Raising a lower bound with T1 and T2 operators, a few at a time: 6 electrons in 6 orbitals of ketene with its C2–O bond stretched to 2.00 Å

Ketene (C₂H₂O, SMILES C=C=O, with its heavy atoms numbered from the left), with its C2–O bond stretched from 1.16 to 2.00 Å. It lies in the yz plane. Bond lengths in Å: C1–C2 1.29. We keep 6 electrons in 6 localized RHF/6-31G orbitals, and freeze the other 16. Filled in the mean field: 1 = σ(C2–O), 2 = py(O), 3 = πx(C1–C2). Empty: 4 = py(C2), 5 = πx*(C1–C2), 6 = σ*(C2–O).

Let a_p and b_p remove an up and a down electron from orbital p, and E_pq = a_p†a_q + b_p†b_q. Then H = Σ h_pq E_pq + ½ Σ (pq|rs) (E_pq E_rs − δ_qr E_ps) is defined by these rounded integrals, with h_pq = h_qp and (pq|rs) = (qp|rs) = (rs|pq). Any others are set to zero. That can drop small repulsion integrals. With that and the rounding, this H is only a model of the active space. Energies are in millihartree.
h11 = −2629, h22 = −2344, h33 = −2028, h44 = −2190, h55 = −1826, h66 = −2370, h16 = 24, h24 = 2, h35 = 320
(11|11) = 614, (11|22) = 357, (11|33) = 376, (11|44) = 526, (11|55) = 425, (11|66) = 430, (22|22) = 768, (22|33) = 197, (22|44) = 261, (22|55) = 216, (22|66) = 673, (33|33) = 463, (33|44) = 427, (33|55) = 472, (33|66) = 236, (44|44) = 601, (44|55) = 462, (44|66) = 318, (55|55) = 505, (55|66) = 263, (66|66) = 735
(12|12) = 8, (13|13) = 30, (14|14) = 76, (15|15) = 50, (16|16) = 95, (24|24) = 13, (26|26) = 36, (34|34) = 14, (35|35) = 143, (36|36) = 5, (45|45) = 19, (46|46) = 13, (56|56) = 9
(11|16) = 89, (11|24) = 18, (11|35) = −134, (22|16) = −128, (22|24) = −69, (22|35) = −47, (33|16) = 71, (33|24) = 22, (33|35) = 5, (44|16) = 107, (44|24) = 33, (44|35) = −106, (55|16) = 84, (55|24) = 24, (55|35) = −13, (66|16) = −117, (66|24) = −50, (66|35) = −67
(12|14) = 13, (12|26) = −13, (12|46) = 6, (13|15) = −37, (13|36) = 11, (13|56) = −15, (14|46) = 30, (15|36) = −14, (15|56) = 20, (16|24) = 28, (16|35) = −34, (24|35) = −6, (25|45) = 2, (26|46) = −4, (34|45) = −14, (36|56) = −6

E₀ is the lowest energy of this finite-basis H for 6 electrons with total spin 0. ⟨H⟩ is linear in the moments γ_pq = ⟨E_pq⟩ and Γ(pq|rs) = ⟨E_pq E_rs⟩ − δ_qr γ_ps, the spin-free one- and two-electron reduced density matrices (RDMs). As H is real, we can take the state to be real, with γ_pq = γ_qp and Γ(pq|rs) = Γ(rs|pq) = Γ(qp|sr). Minimizing ⟨H⟩ over all values of the moments that meet a chosen set of necessary conditions is a semidefinite program, and gives a lower bound (the variational 2-RDM method, or bootstrap).

Our operators are the excitations E_pq, the triplet excitations M_pq = √6 b_p†a_q, the singlet pairs S_pq = b_q a_p + b_p a_q, the triplet pairs T_pq = √6 a_q a_p, the hole pairs S† and T†, and c_p = √2 a_p and c†. The square roots only clear fractions. Averaging a state over all directions of its spin leaves γ and Γ unchanged, so we always do so, for trial states too. Then γ and Γ determine the averages of our operators' products, through ⟨a_p†a_q⟩ = γ_pq/2, ⟨a_p†b_r†b_s a_q⟩ = [2Γ(pq|rs) + Γ(ps|rq)]/6 and ⟨a_p†a_r†a_s a_q⟩ = [Γ(pq|rs) − Γ(ps|rq)]/6, and the same with a and b exchanged.

The N-representability conditions that we impose are:
- Sum rules, two for the number of electrons and one for the total spin: Σ γ_pp = 6, Σ_r Γ(pq|rr) = 5γ_pq and Σ_r Γ(pr|rq) = −γ_pq.
- The square O†O has ⟨O†O⟩ ≥ 0 for every real combination O of the operators in a chosen basis, so that their moment matrix ⟨A†B⟩ is positive semidefinite. It has a block for each type of operator, and the constant 1 counts as type E. Complete blocks give the P (S, T), Q (S†, T†) and G (E, M) conditions.

For a cubic operator O, the three-body terms cancel in the anticommutator {O†, O} = O†O + OO†, which we take as its square. So ⟨{O†, O}⟩ ≥ 0 is one more condition on the same moments (Erdahl). Cubic operators in the basis get blocks of their own, with entries ⟨{A†, B}⟩. The blocks Ec and Ma hold the products E_pq c_r (spin 1/2) and M_pq a_r (spin 3/2), and if complete they give the T2 condition. Sc and Ta hold S_pq c_r (spin 1/2) and T_pq a_r (spin 3/2), and give T1. Not all are independent, as S_pq c_r + S_qr c_p + S_rp c_q = 0.

This H is small enough to diagonalize, so we do that first. To make a trial state, we take the main kets of the exact lowest state, and optimize and round their amplitudes. This trial state, which we don't normalize, gives an upper bound. In its kets, pq creates the singlet pair a_p†b_q† + a_q†b_p†, and pp creates a_p†b_p†.
ψ = 200|11 22 33⟩ − 49|16 24 33⟩ + 48|11 24 33⟩ − 40|11 22 55⟩ − 32|11 33 66⟩ − 19|16 22 33⟩ − 18|14 26 33⟩ − 18|22 33 44⟩ − 18|22 33 66⟩ − 10|11 24 55⟩ + 10|16 24 55⟩ − 9|13 22 56⟩ − 7|22 33 55⟩ − 7|24 33 66⟩ + 7|33 44 66⟩ + 6|11 55 66⟩ − 6|13 24 56⟩ − 5|11 23 45⟩ − 5|11 33 44⟩ + 5|16 22 55⟩ + 4|14 26 55⟩ + 4|22 44 55⟩ + 4|22 55 66⟩ − 3|11 22 44⟩ + 3|16 23 45⟩ − 2|11 22 35⟩ − 2|11 24 35⟩ + 2|24 55 66⟩ + |22 35 66⟩ + |23 45 66⟩
Its energy is U ≈ −8591.130, and its correlation energy, counted from its first ket, is 78. The orbitals hold 1.81, 1.74, 1.91, 0.24, 0.09 and 0.21 electrons. By the gap we mean U minus the lower bound, and by a gain or loss a rise or fall of the lower bound. We also use E₀ to judge our progress and decide when to stop.

We start with every linear and quadratic operator in the basis. The bound is then −8618.17.

At each step we look for single operators or small groups that would rule out the current minimizer, and shortlist them, mainly by cheap estimates that use ψ. We try each candidate by solving again, and keep the one that raises the bound most per operator. Those that we show or work through are picked afterwards: the winner, and a sample that favours large gains and violations. Choices are made before rounding, and ties or very near ties are broken arbitrarily. Gains, losses and computed bounds follow from the rounded gaps, so a very small gain or loss shows as zero. Moments, matrix entries, weights and other diagnostics are each rounded from unrounded values, so they can disagree in the last digits, or show as zero when small. Numbers are computed in floating point unless they are called proved. Proved bounds are rounded outwards, and the windows between them come from the printed numbers, as do percentages. By the minimizer we mean the optimal moments, taken near their analytic centre if they aren't unique.

Step 1. The gap is 27.04. We try 30 candidates, and show 4.
The off-diagonal moments that lower the minimizer's energy most, relative to ψ, are Γ(16|16) = −0.29 (−0.16 in ψ; coefficient 95 in ⟨H⟩, counting every term with this moment), Γ(14|14) = −0.24 (−0.14 in ψ; coefficient 76 in ⟨H⟩), Γ(35|35) = −0.42 (−0.38 in ψ; coefficient 143 in ⟨H⟩) and Γ(11|16) = −0.305 (−0.280 in ψ; coefficient 178 in ⟨H⟩).
Gains from some candidates: M11a6 and M21a4 → 1.98; M11a6, M21a4 and M62a4 → 3.08; S12c4, S22c1 and S22c6 → 3.05; T23a4 → 0.37.
A larger group can help where its members can't. So when progress is slow, we may also add many of a block's operators at once, and repeatedly drop those that the certificate needs least. Of the groups along the way that are small enough for one step (never over 14) and keep over 15% of the gain that the pruning starts with, we take the one that gains most per operator. Blocks that are hardly violated or lack fewer than four operators are left out. A dash means that the operators added gain too little to be worth pruning, or that pruning left no such group. In blocks Ec, Ma and Sc the pruning starts from only 64 of the missing operators.
block | lowest eigenvalue if complete | missing operators | gain from all | group left by pruning | its gain | per operator
Ec | −0.21 | 216 | 24.16 | E21c4, E24c1, E26c4, E46c4 | 1.53 | 0.38
Ma | −0.26 | 90 | 15.09 | M11a6, M21a4, M23a5 | 2.51 | 0.84
Sc | −0.31 | 90 | 16.33 | S12c4, S22c1, S22c6, S66c1 | 4.11 | 1.03
Ta | −0.10 | 20 | 1.92 | – | – | –
We keep S12c4, S22c1, S22c6 and S66c1.

The dual solution is a certificate: it writes ⟨H⟩ as the bound plus nonnegative terms, such as weighted squares. A term's slack is its value in ψ, so the slacks add up to the gap and show where the bound, or ψ, falls short. In a tight certificate, an operator's square can therefore have a large weight only if the operator nearly annihilates ψ. A certificate's split into squares isn't unique, so squares that we quote in different places can come from different splits. If a square averages to −v at the minimizer, forcing it up to zero should raise the bound by about kv²/2, where k is its stiffness. A new operator often gains more than that, since it allows other squares too. One extra solve gives the stiffness of every square: 1/k = gᵀ(∇²Φ)⁻¹g, where g is the gradient of that average with respect to the independent moments, and Φ = −μ Σ log det is the interior-point solver's barrier, summed over the blocks and scalar inequalities, at the central path's point with μ = gap/200.

Step 2. The gap is 22.93. We try 30 candidates, and show 8.
Terms with most slack, taking at most one from each block: the square of E22 + 0.95 E66 − 0.75 E16 − 2.21 + … with weight 223 has 6; the square of S22c6 + 0.73 S12c4 + 0.66 S66c1 + 0.3 S22c1 with weight 16 has 1.6; the square of M35 − 0.54 M55 + 0.41 M44 − 0.37 M16 + … with weight 22 has 1.3.
(a) The minimizer has Γ(11|22) = 3.11 (3.24 in ψ). For A = S14c2, B = S12c4 and C = S22c6,
⟨{A†, A}⟩ = 4 − 2γ11 − 2γ22 − 2γ44 + Γ(11|22) + 2Γ(11|44) + 2Γ(14|41) + Γ(22|44) = 0.06
⟨{A†, B}⟩ = −2 + γ11 + γ22 + γ44 − Γ(11|22) − Γ(11|44) − Γ(12|21) − Γ(14|41) + Γ(24|42) = 0.20, ⟨{B†, B}⟩ = 4 − 2γ11 − 2γ22 − 2γ44 + 2Γ(11|22) + Γ(11|44) + 2Γ(12|21) + Γ(22|44) = 0.40
⟨{A†, C}⟩ = −2Γ(12|46) − 2Γ(16|42) = 0.04, ⟨{B†, C}⟩ = 2Γ(12|46) = −0.10, ⟨{C†, C}⟩ = 8 − 8γ22 − 4γ66 + 4Γ(22|22) + 4Γ(22|66) = 0.15
So O = A − 0.5B − 0.4C has ⟨{O†, O}⟩ = −0.088, against 0.018 in ψ.
Adding S14c2 would give the enlarged matrix the lowest eigenvalue −0.078, whose eigenvector's square has stiffness 190, which suggests a gain of 0.58. It gains 0.91.
(b) The minimizer has Γ(55|55) = 0.110 (0.079 in ψ) and γ11 = 1.78 (1.81 in ψ). For A = M55a6, B = M11a6 and C = M41a2,
⟨{A†, A}⟩ = 3γ55 − 3Γ(55|55) − Γ(55|66) − 2Γ(56|65) = −0.06
⟨{A†, B}⟩ = −Γ(11|55) − 2Γ(15|51) = 0.05, ⟨{B†, B}⟩ = 3γ11 − 3Γ(11|11) − Γ(11|66) − 2Γ(16|61) = −0.01
⟨{A†, C}⟩ = 0, ⟨{B†, C}⟩ = −2Γ(14|26) − Γ(16|24) = 0.43, ⟨{C†, C}⟩ = 3γ44 + Γ(11|22) − 2Γ(11|44) − Γ(12|21) − Γ(14|41) − 2Γ(22|44) − Γ(24|42) = 4.28
So O = A − 0.9B + 0.1C has ⟨{O†, O}⟩ = −0.19, against 0.069 in ψ.
Adding M11a6, M41a2 and M55a6 would give eigenvalue −0.11 and stiffness 180, so we expect 1.1. They gain 1.11, and separately they gain 0.00, 0.00 and 0.52.
Gains from other candidates: E15c3 → 0.39; E15c3 and E51c3 → 0.88; M55a6 → 0.52; S24c1 → 0.91; S44c6 → 0.91; T35a6 → 0.38.
We keep S14c2, which takes three electrons from σ(C2–O), py(O) and py(C2). To see why S14c2 and S22c1 go together, note that S14c2|11 24 33⟩ = −0.5 S22c1|11 22 33⟩. These kets have amplitudes 48 and 200 in ψ, so they cancel in S14c2 + 0.12 S22c1. Its square averages to 0.012 in ψ, against 0.10 for S14c2 alone. The new certificate has S14c2 in the square of S14c2 + 0.54 S66c1 − 0.21 S12c4 + 0.16 S22c1 + …, with weight 16, and its cross terms with S14c2 supply 6.5 of the coefficient 8 of Γ(12|21) in ⟨H⟩.

Step 3. The gap is 22.02. We try 48 candidates, and show 11.
Slack in each block or other part of the certificate, leaving out any that rounds to zero: E 12.5, M 2.9, S 2.6, S† 1.6, T† 0.6, Sc 1.8.
(a) The minimizer has Γ(11|55) = 0.11 (0.15 in ψ) and γ55 = 0.117 (0.091 in ψ). For A = S15c3,
⟨{A†, A}⟩ = 4 − 2γ11 − 2γ33 − 2γ55 + Γ(11|33) + 2Γ(11|55) + 2Γ(15|51) + Γ(33|55) = −0.048
So O = A has ⟨{O†, O}⟩ = −0.048, against 0.016 in ψ.
Adding S15c3 would give eigenvalue −0.053 and stiffness 380, so we expect 0.53. It gains 0.62.
(b) The minimizer has γ66 = 0.28 (0.21 in ψ) and γ55 = 0.117 (0.091 in ψ). For A = T15a6,
⟨{A†, A}⟩ = 6 − 3γ11 − 3γ55 − 3γ66 + Γ(11|55) + Γ(11|66) − Γ(15|51) − Γ(16|61) + Γ(55|66) − Γ(56|65) = −0.056
So O = A has ⟨{O†, O}⟩ = −0.056, against 0.073 in ψ.
Adding T15a6 would give eigenvalue −0.056 and stiffness 86, so we expect 0.13. It gains 0.15.
(c) The minimizer has γ66 = 0.28 (0.21 in ψ) and Γ(22|22) = 1.44 (1.51 in ψ). For A = S22c6, B = S12c4, C = S22c1 and D = S44c6,
⟨{A†, A}⟩ = 8 − 8γ22 − 4γ66 + 4Γ(22|22) + 4Γ(22|66) = 0.143
⟨{A†, B}⟩ = 2Γ(12|46) = −0.114, ⟨{B†, B}⟩ = 4 − 2γ11 − 2γ22 − 2γ44 + 2Γ(11|22) + Γ(11|44) + 2Γ(12|21) + Γ(22|44) = 0.440
⟨{A†, C}⟩ = −4γ16 + 4Γ(16|22) = −0.50, ⟨{B†, C}⟩ = 2γ24 + 2Γ(12|41) − 2Γ(22|24) = −0.77, ⟨{C†, C}⟩ = 8 − 4γ11 − 8γ22 + 4Γ(11|22) + 4Γ(22|22) = 5.63
⟨{A†, D}⟩ = 4Γ(24|24) = −0.17, ⟨{B†, D}⟩ = −2Γ(14|26) − 2Γ(16|24) = 1.06, ⟨{C†, D}⟩ = 0, ⟨{D†, D}⟩ = 8 − 8γ44 − 4γ66 + 4Γ(44|44) + 4Γ(44|66) = 5.83
So O = A + 0.8B + 0.2C − 0.1D has ⟨{O†, O}⟩ = −0.056, against 0.025 in ψ.
Adding S44c6 would give eigenvalue −0.035 and stiffness 430, so we expect 0.26. It gains 0.60.
Gains from other candidates: E15c3 → 0.34; M11a6 and M55a6 → 1.11; M13a6, M31a6 and M61a3 → 0.83; M31a6 → 0.23; M55a6 → 0.58; S15c6, S56c1 and S66c3 → 0.73; S33c5 and S44c5 → 0.20; T14a6 → 0.19.
We keep S15c3, which takes three electrons from σ(C2–O), πx(C1–C2) and πx*(C1–C2). Since S15c3 takes an electron from the nearly empty πx*(C1–C2), and its adjoint puts an electron into the nearly full πx(C1–C2), both nearly annihilate ψ, and its square averages to only 0.016 there. The new certificate has S15c3 in the square of S15c3 + 0.47 S22c6 + 0.31 S14c2 + 0.12 S66c1 + …, with weight 19, and its cross terms with S15c3 supply −9.4 of the coefficient −12 of Γ(36|56) in ⟨H⟩.

Step 4. The gap is 21.40. We try 48 candidates, and show 11.
(a) The minimizer has γ66 = 0.29 (0.21 in ψ). For A = T14a6,
⟨{A†, A}⟩ = 6 − 3γ11 − 3γ44 − 3γ66 + Γ(11|44) + Γ(11|66) − Γ(14|41) − Γ(16|61) + Γ(44|66) − Γ(46|64) = −0.062
So O = A has ⟨{O†, O}⟩ = −0.062, against 0.021 in ψ.
Adding T14a6 would give eigenvalue −0.062 and stiffness 140, so we expect 0.27. It gains 0.28.
(b) The minimizer has Γ(22|22) = 1.43 (1.51 in ψ) and γ66 = 0.29 (0.21 in ψ). For A = S22c6, B = S12c4, C = S22c1 and D = S44c6,
⟨{A†, A}⟩ = 8 − 8γ22 − 4γ66 + 4Γ(22|22) + 4Γ(22|66) = 0.137
⟨{A†, B}⟩ = 2Γ(12|46) = −0.105, ⟨{B†, B}⟩ = 4 − 2γ11 − 2γ22 − 2γ44 + 2Γ(11|22) + Γ(11|44) + 2Γ(12|21) + Γ(22|44) = 0.439
⟨{A†, C}⟩ = −4γ16 + 4Γ(16|22) = −0.50, ⟨{B†, C}⟩ = 2γ24 + 2Γ(12|41) − 2Γ(22|24) = −0.77, ⟨{C†, C}⟩ = 8 − 4γ11 − 8γ22 + 4Γ(11|22) + 4Γ(22|22) = 5.57
⟨{A†, D}⟩ = 4Γ(24|24) = −0.15, ⟨{B†, D}⟩ = −2Γ(14|26) − 2Γ(16|24) = 1.09, ⟨{C†, D}⟩ = 0, ⟨{D†, D}⟩ = 8 − 8γ44 − 4γ66 + 4Γ(44|44) + 4Γ(44|66) = 5.79
So O = A + 0.9B + 0.2C − 0.1D has ⟨{O†, O}⟩ = −0.059, against 0.035 in ψ.
Adding S44c6 would give eigenvalue −0.041 and stiffness 370, so we expect 0.31. It gains 0.63.
(c) The minimizer has Γ(33|66) = 0.51 (0.40 in ψ) and γ33 = 1.87 (1.91 in ψ). For A = M31a6,
⟨{A†, A}⟩ = 3γ33 − 2Γ(11|33) + Γ(11|66) − Γ(13|31) − Γ(16|61) − 2Γ(33|66) − Γ(36|63) = −0.067
So O = A has ⟨{O†, O}⟩ = −0.067, against 0.078 in ψ.
Adding M31a6 would give eigenvalue −0.067 and stiffness 84, so we expect 0.19. It gains 0.26.
Gains from other candidates: E13c3, E13c5 and E63c3 → 0.86; E31c6, E36c1 and E56c6 → 0.60; M12a3, M62a3 and M63a4 → 0.16; M13a6, M31a6 and M61a3 → 0.94; M63a5 → 0.10; S26c4 → 0.34; S33c6 → 0.26; S55c1 → 0.31.
We keep S44c6, which takes three electrons from py(C2) and σ*(C2–O).

Step 5. The gap is 20.77. We try 48 candidates, and show 4.
Gains from some candidates: M31a6 → 0.20; S11c6 → 0.40; S34c5 and S45c3 → 0.18; S55c6 → 0.29.
We again add many operators at once and prune them. In blocks Ec, Ma and Sc the pruning starts from only 64 of the missing operators.
block | lowest eigenvalue if complete | missing operators | gain from all | group left by pruning | its gain | per operator
Ec | −0.19 | 216 | 17.89 | E11c5, E22c5, E31c6, E33c4, E33c5, E34c3, E36c1, E53c3, E66c5 | 0.63 | 0.070
Ma | −0.14 | 90 | 9.22 | M11a5, M13a6, M31a6, M33a5, M53a5 | 1.70 | 0.34
Sc | −0.15 | 83 | 10.06 | S13c5, S33c6, S45c3, S55c1 | 1.74 | 0.44
Ta | −0.070 | 20 | 1.42 | T14a6, T15a6, T23a5, T34a5, T35a6 | 0.93 | 0.19
We keep S13c5, S33c6, S45c3 and S55c1.

Step 6. The gap is 19.03. We try 48 candidates, and show 13.
(a) The minimizer has γ66 = 0.28 (0.21 in ψ) and Γ(22|22) = 1.43 (1.51 in ψ). For A = S14c2, B = S22c6, C = S11c6 and D = S12c4,
⟨{A†, A}⟩ = 4 − 2γ11 − 2γ22 − 2γ44 + Γ(11|22) + 2Γ(11|44) + 2Γ(14|41) + Γ(22|44) = 0.096
⟨{A†, B}⟩ = −2Γ(12|46) − 2Γ(16|42) = 0.031, ⟨{B†, B}⟩ = 8 − 8γ22 − 4γ66 + 4Γ(22|22) + 4Γ(22|66) = 0.122
⟨{A†, C}⟩ = 2Γ(14|62) = −0.068, ⟨{B†, C}⟩ = 4Γ(12|12) = 0.137, ⟨{C†, C}⟩ = 8 − 8γ11 − 4γ66 + 4Γ(11|11) + 4Γ(11|66) = 0.25
⟨{A†, D}⟩ = −2 + γ11 + γ22 + γ44 − Γ(11|22) − Γ(11|44) − Γ(12|21) − Γ(14|41) + Γ(24|42) = 0.158, ⟨{B†, D}⟩ = 2Γ(12|46) = −0.081, ⟨{C†, D}⟩ = 2Γ(12|64) = −0.178, ⟨{D†, D}⟩ = 4 − 2γ11 − 2γ22 − 2γ44 + 2Γ(11|22) + Γ(11|44) + 2Γ(12|21) + Γ(22|44) = 0.43
So O = A − 0.9B + 0.5C − 0.3D has ⟨{O†, O}⟩ = −0.036, against 0.026 in ψ.
Adding S11c6 would give eigenvalue −0.042 and stiffness 210, so we expect 0.19. It gains 0.50.
(b) The minimizer has Γ(33|66) = 0.47 (0.40 in ψ) and γ33 = 1.879 (1.910 in ψ). For A = M31a6 and B = M13a6,
⟨{A†, A}⟩ = 3γ33 − 2Γ(11|33) + Γ(11|66) − Γ(13|31) − Γ(16|61) − 2Γ(33|66) − Γ(36|63) = −0.05
⟨{A†, B}⟩ = −3Γ(13|13) = −0.12, ⟨{B†, B}⟩ = 3γ11 − 2Γ(11|33) − 2Γ(11|66) − Γ(13|31) − Γ(16|61) + Γ(33|66) − Γ(36|63) = 0.22
So O = A + 0.4B has ⟨{O†, O}⟩ = −0.11, against 0.095 in ψ.
Adding M13a6 and M31a6 would give eigenvalue −0.10 and stiffness 110, so we expect 0.55. They gain 0.60, and separately they gain 0.00 and 0.13.
(c) The minimizer has Γ(33|44) = 0.40 (0.45 in ψ) and γ44 = 0.259 (0.240 in ψ). For A = S34c5,
⟨{A†, A}⟩ = 4 − 2γ33 − 2γ44 − 2γ55 + 2Γ(33|44) + Γ(33|55) + 2Γ(34|43) + Γ(44|55) = −0.058
So O = A has ⟨{O†, O}⟩ = −0.058, against 0.018 in ψ.
Adding S34c5 would give eigenvalue −0.067 and stiffness 77, so we expect 0.17. It gains 0.16.
Gains from other candidates: E13c5 and E63c3 → 0.21; E15c3 and E63c3 → 0.22; M31a6 → 0.13; M32a3, M42a4 and M62a6 → 0.22; M55a6 → 0.14; S11c5 and S33c5 → 0.54; S24c6 → 0.21; S33c5 → 0.02; S56c3 → 0.39; T23a5 → 0.19.
We keep S11c6, which takes three electrons from σ(C2–O) and σ*(C2–O).

Step 7. The gap is 18.53. We try 48 candidates, and show 8.
(a) The minimizer has Γ(23|32) = −1.53 (−1.66 in ψ; coefficient 0 in ⟨H⟩) and Γ(22|33) = 3.21 (3.32 in ψ). For A = T23a5,
⟨{A†, A}⟩ = 6 − 3γ22 − 3γ33 − 3γ55 + Γ(22|33) + Γ(22|55) − Γ(23|32) − Γ(25|52) + Γ(33|55) − Γ(35|53) = −0.059
So O = A has ⟨{O†, O}⟩ = −0.059, against 0.021 in ψ.
Adding T23a5 would give eigenvalue −0.059 and stiffness 150, so we expect 0.26. It gains 0.36.
(b) The minimizer has Γ(33|44) = 0.39 (0.45 in ψ) and γ44 = 0.260 (0.240 in ψ). For A = S34c5,
⟨{A†, A}⟩ = 4 − 2γ33 − 2γ44 − 2γ55 + 2Γ(33|44) + Γ(33|55) + 2Γ(34|43) + Γ(44|55) = −0.058
So O = A has ⟨{O†, O}⟩ = −0.058, against 0.018 in ψ.
Adding S34c5 would give eigenvalue −0.067 and stiffness 85, so we expect 0.19. It gains 0.17.
(c) The minimizer has Γ(33|33) = 1.84 (1.90 in ψ). For A = S33c5 and B = S44c5,
⟨{A†, A}⟩ = 8 − 8γ33 − 4γ55 + 4Γ(33|33) + 4Γ(33|55) = −0.017
⟨{A†, B}⟩ = 4Γ(34|34) = −0.37, ⟨{B†, B}⟩ = 8 − 8γ44 − 4γ55 + 4Γ(44|44) + 4Γ(44|55) = 6.04
So O = A + 0.06B has ⟨{O†, O}⟩ = −0.040, against 0.019 in ψ.
Adding S33c5 and S44c5 would give eigenvalue −0.040 and stiffness 350, so we expect 0.28. They gain 0.39, and separately they gain 0.06 and 0.00.
Gains from other candidates: E13c5, E31c5 and E63c3 → 0.33; M11a2, M32a3 and M42a4 → 0.27; S11c5, S15c6 and S33c5 → 0.97; S24c6 → 0.32; S44c1 → 0.43.
We keep S44c1, which takes three electrons from σ(C2–O) and py(C2). Note that (S44c1)†|16 22 33⟩ = −(S44c6)†|11 22 33⟩. These kets have amplitudes −19 and 200 in ψ, so they cancel in the adjoint of S44c1 − 0.095 S44c6. Its square averages to 0.092 in ψ, against 0.14 for S44c1 alone. The new certificate has S44c1 in the square of S15c3 − 0.78 S13c5 + 0.45 S44c1 − 0.22 S11c6 + …, with weight 16, and its cross terms with S44c1 supply 13 of the coefficient 60 of Γ(14|64) in ⟨H⟩.

Step 8. The gap is 18.10. We try 48 candidates, and show 9.
(a) The minimizer has Γ(23|32) = −1.53 (−1.66 in ψ; coefficient 0 in ⟨H⟩) and γ33 = 1.881 (1.910 in ψ). For A = M32a3, B = M42a4 and C = M62a6,
⟨{A†, A}⟩ = 3γ33 − Γ(22|33) − 2Γ(23|32) − 3Γ(33|33) = −0.05
⟨{A†, B}⟩ = −Γ(33|44) − 2Γ(34|43) = 0.06, ⟨{B†, B}⟩ = 3γ44 − Γ(22|44) − 2Γ(24|42) − 3Γ(44|44) = 0.04
⟨{A†, C}⟩ = −Γ(33|66) − 2Γ(36|63) = 0.00, ⟨{B†, C}⟩ = −Γ(44|66) − 2Γ(46|64) = −0.25, ⟨{C†, C}⟩ = 3γ66 − Γ(22|66) − 2Γ(26|62) − 3Γ(66|66) = 0.73
So O = A − 0.8B − 0.3C has ⟨{O†, O}⟩ = −0.17, against 0.056 in ψ.
Adding M32a3, M42a4 and M62a6 would give eigenvalue −0.11 and stiffness 51, so we expect 0.31. They gain 0.26, and separately they gain 0.16, 0.00 and 0.00.
(b) The minimizer has γ66 = 0.29 (0.21 in ψ). For A = S66c1, B = S24c6, C = S44c6 and D = S22c1,
⟨{A†, A}⟩ = 8 − 4γ11 − 8γ66 + 4Γ(11|66) + 4Γ(66|66) = 0.136
⟨{A†, B}⟩ = −2Γ(12|64) − 2Γ(14|62) = 0.283, ⟨{B†, B}⟩ = 4 − 2γ22 − 2γ44 − 2γ66 + 2Γ(22|44) + Γ(22|66) + 2Γ(24|42) + Γ(44|66) = 0.87
⟨{A†, C}⟩ = −4Γ(14|64) = 0.00, ⟨{B†, C}⟩ = −4γ24 + 4Γ(24|44) + 2Γ(24|66) = −1.47, ⟨{C†, C}⟩ = 8 − 8γ44 − 4γ66 + 4Γ(44|44) + 4Γ(44|66) = 5.76
⟨{A†, D}⟩ = 4Γ(26|26) = −0.84, ⟨{B†, D}⟩ = 2Γ(16|24) = −1.20, ⟨{C†, D}⟩ = 0, ⟨{D†, D}⟩ = 8 − 4γ11 − 8γ22 + 4Γ(11|22) + 4Γ(22|22) = 5.55
So O = A − 0.4B − 0.1C + 0.07D has ⟨{O†, O}⟩ = −0.034, against 0.012 in ψ.
Adding S24c6 would give eigenvalue −0.047 and stiffness 140, so we expect 0.15. It gains 0.42.
Gains from other candidates: E31c6, E36c1 and E56c6 → 0.27; M11a2, M32a3 and M42a4 → 0.30; S33c4 → 0.12; S34c5 → 0.21; S35c2 → 0.12; S36c5 → 0.01; T23a5 → 0.33.
We keep S24c6, which takes three electrons from py(O), py(C2) and σ*(C2–O). The new certificate has S24c6 in the square of S15c3 − 0.82 S13c5 + 0.76 S14c2 − 0.38 S24c6 − 0.35 S12c4 + …, with weight 10, and its cross terms with S24c6 supply −8.5 of the coefficient −26 of Γ(12|26) in ⟨H⟩.

Step 9. The gap is 17.68. We try 48 candidates, and show 8.
Off the diagonal, the energy is lowered most by Γ(11|16) = −0.314 (−0.280 in ψ; coefficient 178 in ⟨H⟩), Γ(16|66) = 0.056 (0.034 in ψ; coefficient −234 in ⟨H⟩), Γ(15|15) = −0.13 (−0.05 in ψ; coefficient 50 in ⟨H⟩) and Γ(16|44) = −0.139 (−0.120 in ψ; coefficient 214 in ⟨H⟩).
add | lowest eigenvector of the enlarged matrix | eigenvalue −v | eigenvector's square in ψ | k | kv²/2 | gain
E13c5, E31c5, E63c3 | E13c5 + 0.2 E63c3 − 0.2 E31c5 | −0.036 | 0.043 | 330 | 0.21 | 0.27
M13a6, M31a6, M32a4 | 0.9 M31a6 + 0.3 M13a6 + 0.2 M32a4 | −0.090 | 0.047 | 130 | 0.53 | 0.89
M23a5 | M23a5 | −0.0025 | 0.017 | 240 | <0.01 | 0.01
M32a3 | M32a3 | −0.050 | 0.033 | 78 | 0.10 | 0.13
S34c5 | 0.9 S34c5 − 0.3 S45c3 | −0.069 | 0.026 | 89 | 0.21 | 0.24
S55c6 | 0.6 S22c6 − 0.5 S13c5 − 0.4 S11c6 − 0.08 S55c6 + … | −0.022 | 0.050 | 750 | 0.18 | 0.42
T14a6 | T14a6 | −0.046 | 0.021 | 170 | 0.18 | 0.24
T23a5 | T23a5 | −0.046 | 0.021 | 170 | 0.18 | 0.24
We keep S55c6, which takes three electrons from πx*(C1–C2) and σ*(C2–O).

Step 10. The gap is 17.26. We try 48 candidates, and show 6.
add | eigenvector | −v | in ψ | k | kv²/2 | gain
M11a2, M32a3, M42a4 | 0.8 M32a3 − 0.6 M42a4 − 0.2 M11a2 | −0.11 | 0.023 | 65 | 0.39 | 0.34
M32a3, M42a4, M62a6 | 0.8 M32a3 − 0.6 M42a4 − 0.2 M62a6 | −0.11 | 0.032 | 51 | 0.31 | 0.30
S34c5 | 0.9 S34c5 − 0.3 S45c3 | −0.077 | 0.026 | 90 | 0.27 | 0.25
S35c4 | 0.8 S35c4 + 0.6 S45c3 | −0.034 | 0.0082 | 520 | 0.30 | 0.25
S36c5 | 0.6 S36c5 − 0.5 S13c5 + 0.3 S15c3 + 0.2 S22c6 + … | −0.012 | 0.026 | 87 | 0.01 | 0.04
T14a6 | T14a6 | −0.054 | 0.021 | 170 | 0.25 | 0.36
We keep T14a6, which takes three electrons from σ(C2–O), py(C2) and σ*(C2–O).

Step 11. The gap is 16.90. We try 48 candidates, and show 7.
Terms with most slack: the square of E66 + 0.96 E22 − 0.71 E16 − 2.4 + … with weight 251 has 6.5; the square of S15c3 − 0.78 S13c5 + 0.4 S44c1 − 0.33 S11c6 + … with weight 20 has 1.5.
Gains from some candidates: E13c3, E15c3 and E65c5 → 0.21; M13a6, M31a6 and M32a4 → 0.79; S33c4 → 0.12; S34c5 → 0.17; T12a6 and T34a5 → 0.53; T23a5 and T34a5 → 0.53; T34a5 → 0.33.
We again add many operators at once and prune them. In blocks Ec, Ma and Sc the pruning starts from only 64 of the missing operators.
block | lowest eigenvalue if complete | missing operators | gain from all | group left by pruning | its gain | per operator
Ec | −0.11 | 216 | 14.02 | – | – | –
Ma | −0.12 | 90 | 5.93 | M13a6, M31a6, M32a4 | 0.79 | 0.26
Sc | −0.14 | 75 | 6.19 | S11c5, S33c5, S35c4 | 1.09 | 0.36
Ta | −0.041 | 19 | 0.85 | T15a6, T34a5 | 0.33 | 0.17
We keep S11c5, S33c5 and S35c4.

Step 12. The gap is 15.81. We try 48 candidates, and show 10.
(a) The minimizer has Γ(55|66) = 0.07 (0.03 in ψ) and Γ(55|55) = 0.090 (0.079 in ψ). For A = M55a6,
⟨{A†, A}⟩ = 3γ55 − 3Γ(55|55) − Γ(55|66) − 2Γ(56|65) = −0.036
So O = A has ⟨{O†, O}⟩ = −0.036, against 0.0084 in ψ.
Adding M55a6 would give eigenvalue −0.036 and stiffness 120, so we expect 0.08. It gains 0.09.
(b) The minimizer has Γ(23|32) = −1.57 (−1.66 in ψ; coefficient 0 in ⟨H⟩) and Γ(22|33) = 3.24 (3.32 in ψ). For A = S25c3 and B = S35c2,
⟨{A†, A}⟩ = 4 − 2γ22 − 2γ33 − 2γ55 + Γ(22|33) + 2Γ(22|55) + 2Γ(25|52) + Γ(33|55) = 0.010
⟨{A†, B}⟩ = −2 + γ22 + γ33 + γ55 − Γ(22|55) + Γ(23|32) − Γ(25|52) − Γ(33|55) − Γ(35|53) = 0.044, ⟨{B†, B}⟩ = 4 − 2γ22 − 2γ33 − 2γ55 + Γ(22|33) + Γ(22|55) + 2Γ(33|55) + 2Γ(35|53) = 0.018
So O = A − 0.9B has ⟨{O†, O}⟩ = −0.055, against 0.043 in ψ.
Adding S25c3 and S35c2 would give eigenvalue −0.052 and stiffness 56, so we expect 0.08. They gain 0.27, and separately they gain 0.09 and 0.21.
(c) The minimizer has Γ(33|44) = 0.39 (0.45 in ψ) and Γ(45|54) = −0.043 (−0.011 in ψ; coefficient 19 in ⟨H⟩). For A = S45c3 and B = S55c2,
⟨{A†, A}⟩ = 4 − 2γ33 − 2γ44 − 2γ55 + Γ(33|44) + Γ(33|55) + 2Γ(44|55) + 2Γ(45|54) = 0
⟨{A†, B}⟩ = 2Γ(23|54) = 0.130, ⟨{B†, B}⟩ = 8 − 4γ22 − 8γ55 + 4Γ(22|55) + 4Γ(55|55) = 1.28
So O = A − 0.1B has ⟨{O†, O}⟩ = −0.013, against 0.013 in ψ.
Adding S55c2 would give eigenvalue −0.024 and stiffness 760, so we expect 0.22. It gains 0.37.
Gains from other candidates: E31c6, E36c1 and E56c6 → 0.12; S14c6 → 0.20; S16c4, S66c2 and S66c4 → 0.47; S33c4 → 0.23; S46c1, S66c2 and S66c4 → 0.42; S56c3 → 0.34; S66c5 → 0.21.
We keep S55c2, which takes three electrons from py(O) and πx*(C1–C2).

Step 13. The gap is 15.44. We try 49 candidates, and show 9.
add | eigenvector | −v | in ψ | k | kv²/2 | gain
M55a6 | M55a6 | −0.038 | 0.0084 | 120 | 0.09 | 0.05
S11c4, S14c6 | 0.8 S14c6 + 0.5 S35c4 − 0.2 S11c4 + 0.1 S45c3 + … | −0.034 | 0.018 | 500 | 0.29 | 0.64
S25c3 | 0.7 S25c3 − 0.5 S45c3 + 0.4 S35c4 + 0.1 S55c2 | −0.037 | 0.011 | 120 | 0.08 | 0.17
S33c1 | 0.9 S66c1 + 0.2 S13c5 − 0.2 S24c6 − 0.06 S33c1 + … | −0.011 | 0.028 | 320 | 0.02 | 0.06
S33c2 | S35c4 − 0.1 S45c3 + 0.1 S55c2 + 0.03 S33c2 | −0.0048 | 0.0059 | 3100 | 0.04 | 0.12
S56c3 | 0.7 S66c1 − 0.5 S56c3 − 0.3 S15c3 − 0.2 S44c1 + … | −0.032 | 0.023 | 420 | 0.22 | 0.34
T12a6, T34a5 | 0.8 T14a6 + 0.4 T12a6 − 0.4 T34a5 | −0.027 | 0.015 | 350 | 0.13 | 0.25
T15a6, T24a5 | T15a6 − 0.3 T24a5 | −0.048 | 0.028 | 94 | 0.11 | 0.08
T34a5 | 0.9 T14a6 − 0.5 T34a5 | −0.016 | 0.014 | 700 | 0.09 | 0.17
We keep S56c3, which takes three electrons from πx(C1–C2), πx*(C1–C2) and σ*(C2–O). Since S56c3 takes an electron from the nearly empty πx*(C1–C2), and its adjoint puts an electron into the nearly full πx(C1–C2), both nearly annihilate ψ, and its square averages to only 0.041 there. The new certificate has S56c3 in the square of S66c1 + 0.75 S22c6 − 0.71 S56c3 + 0.4 S13c5 + …, with weight 7.3, and its cross terms with S56c3 supply 4.1 of the coefficient 22 of Γ(13|36) in ⟨H⟩.

Step 14. The gap is 15.10. We try 48 candidates, and show 4.
Gains from some candidates: S33c2 → 0.10; S33c4 → 0.20; S55c3 → 0.16; T23a4 → 0.02.
We again add many operators at once and prune them. In blocks Ec, Ma and Sc the pruning starts from only 64 of the missing operators.
block | lowest eigenvalue if complete | missing operators | gain from all | group left by pruning | its gain | per operator
Ec | −0.12 | 216 | 12.22 | E11c1, E16c1, E22c1, E22c6, E31c6, E36c1, E41c2, E41c4, E42c6, E51c1, E61c6, E66c1 | 0.29 | 0.024
Ma | −0.10 | 90 | 4.67 | M11a2, M24a5, M31a6, M32a3, M32a4, M34a5, M44a5, M53a5, M61a2, M61a4, M61a5, M62a6 | 1.67 | 0.14
Sc | −0.12 | 70 | 4.39 | S11c2, S11c4, S16c2, S33c4, S66c2, S66c4 | 1.31 | 0.22
Ta | −0.057 | 19 | 0.46 | – | – | –
We keep S11c2, S11c4, S16c2, S33c4, S66c2 and S66c4.

At steps 2, 6 and 12 we also tried adding many operators at once and pruning them, but got no better small group. With 27 operators added, the bound is −8604.92 and the gap is 13.79. We stop here to keep the program small.

To judge what completing one block would gain, we can add up kv²/2 over the negative eigenvectors that it would have at the last minimizer:
block | lowest eigenvalue | Σ kv²/2 | gain
Ec | −0.13 | 11 | 10.91
Ma | −0.088 | 3.1 | 3.66
Sc | −0.10 | 1.9 | 3.08
Ta | −0.055 | 0.52 | 0.39
Completing every cubic block would leave a gap of 2.815.

To see which of the first 13 choices still matter, we take each out of the final basis in turn:
operators | gain when added | loss if removed now
S12c4, S22c1, S22c6, S66c1 | 4.11 | 6.10
S14c2 | 0.91 | 0.89
S15c3 | 0.62 | 1.90
S44c6 | 0.63 | 0.89
S13c5, S33c6, S45c3, S55c1 | 1.74 | 3.48
S11c6 | 0.50 | 1.35
S44c1 | 0.43 | 0.48
S24c6 | 0.42 | 0.42
S55c6 | 0.42 | 0.46
T14a6 | 0.36 | 0.01
S11c5, S33c5, S35c4 | 1.09 | 2.02
S55c2 | 0.37 | 0.47
S56c3 | 0.34 | 0.29

Call an orbital full if it holds over 1.5 electrons in ψ, empty if under 0.5, and otherwise half-full. This is what the bound loses when a whole class of operators is taken out of the basis, leaving aside the constant and any linear operators:
block | takes electrons from | puts them into | operators | loss
Sc | full, full, full | – | 2 | 2.10
Sc | empty, full, full | – | 12 | 10.02
Sc | empty, empty, full | – | 9 | 5.56
Sc | empty, empty, empty | – | 3 | 1.64
Ta | empty, empty, full | – | 1 | 0.01

A cheaper search takes the candidate with the highest score per operator at each step, without trying the others. Let −v be the lowest eigenvalue that the candidate's block would have at the minimizer, and s the average in ψ of that eigenvector's square. To offset the factors √6, we divide the violations in blocks Ma and Ta by 1.5 before comparing them. From the same start, each score picks up to 13 operators, and stops sooner if it finds no candidate that fits. These are its picks, and the gap after each:
By the violation v: S34c5 → 26.67; S12c4, S22c1 and S22c6 → 23.73; S66c1 → 22.76; S14c2 → 21.96; S15c3 → 21.34; M31a6 → 21.10; S11c5, S33c5 and S66c5 → 20.38; S45c3 → 19.95; S44c1 → 19.51.
By the relative violation v/(v + s): M55a6 → 26.50; M23a5 → 25.62; M63a5 → 25.36; S35c4 → 25.25; M51a5 → 25.04; S34c5 → 25.02; S55c2 → 24.95; S33c4 → 24.66; S33c5 → 24.61; S11c5 → 24.32; S55c3 → 24.08; S15c3 → 23.78; S11c3 → 23.64.
By their product v²/(v + s): S34c5 → 26.67; S12c4, S22c1 and S22c6 → 23.73; S66c1 → 22.76; S14c2 → 21.96; M55a6 → 21.37; S44c1 → 20.98; M52a5 → 20.54; S11c5 and S33c5 → 20.24; S66c5 → 20.00; E15c3 → 19.59.
By the estimate kv²/2, capped at gap × v/(v + s): M11a6, M21a4 and M44a6 → 24.30; M12a4 → 22.98; M24a6 and M31a5 → 21.41; M41a2 → 20.49; S35c4 → 20.23; S11c5 and S33c5 → 19.30; M35a6 → 18.84; M22a6 → 18.46; M53a6 → 18.05.
The search above, which also added many operators at once and pruned them, left 18.10 after 13 operators.

The sum-of-squares certificate for the conditions that we chose, rounded to rational numbers and verified in exact arithmetic, proves E₀ ≥ −8604.92. These are some of its main squares:
weight | operator | slack
205 | E66 + 0.97 E22 − 0.72 E16 − 2.55 + … | 4.7
45 | S35c4 − 0.35 S11c4 − 0.33 S66c2 + 0.3 S16c2 + … | 0.4
22 | S15c3 − 0.79 S13c5 + 0.37 S44c1 + 0.34 S22c6 + … | 1.5
20 | S45c3 − 0.37 S11c4 − 0.33 S66c2 + 0.29 S16c2 + … | 0.3
16 | S22c6 + 0.5 S12c4 + 0.44 S13c5 − 0.42 S11c6 + … | 0.5
9.2 | S14c2 + 0.5 S66c1 − 0.38 S56c3 − 0.27 S12c4 + … | 0.1

With the trial state, we have proved −8604.92 ≤ E₀ ≤ −8591.12, a window of 13.80, or 18% of ψ's correlation energy. Our earlier diagonalization gave E₀ ≈ −8591.75, so the lower bound is off by 13.17 and the upper by 0.63.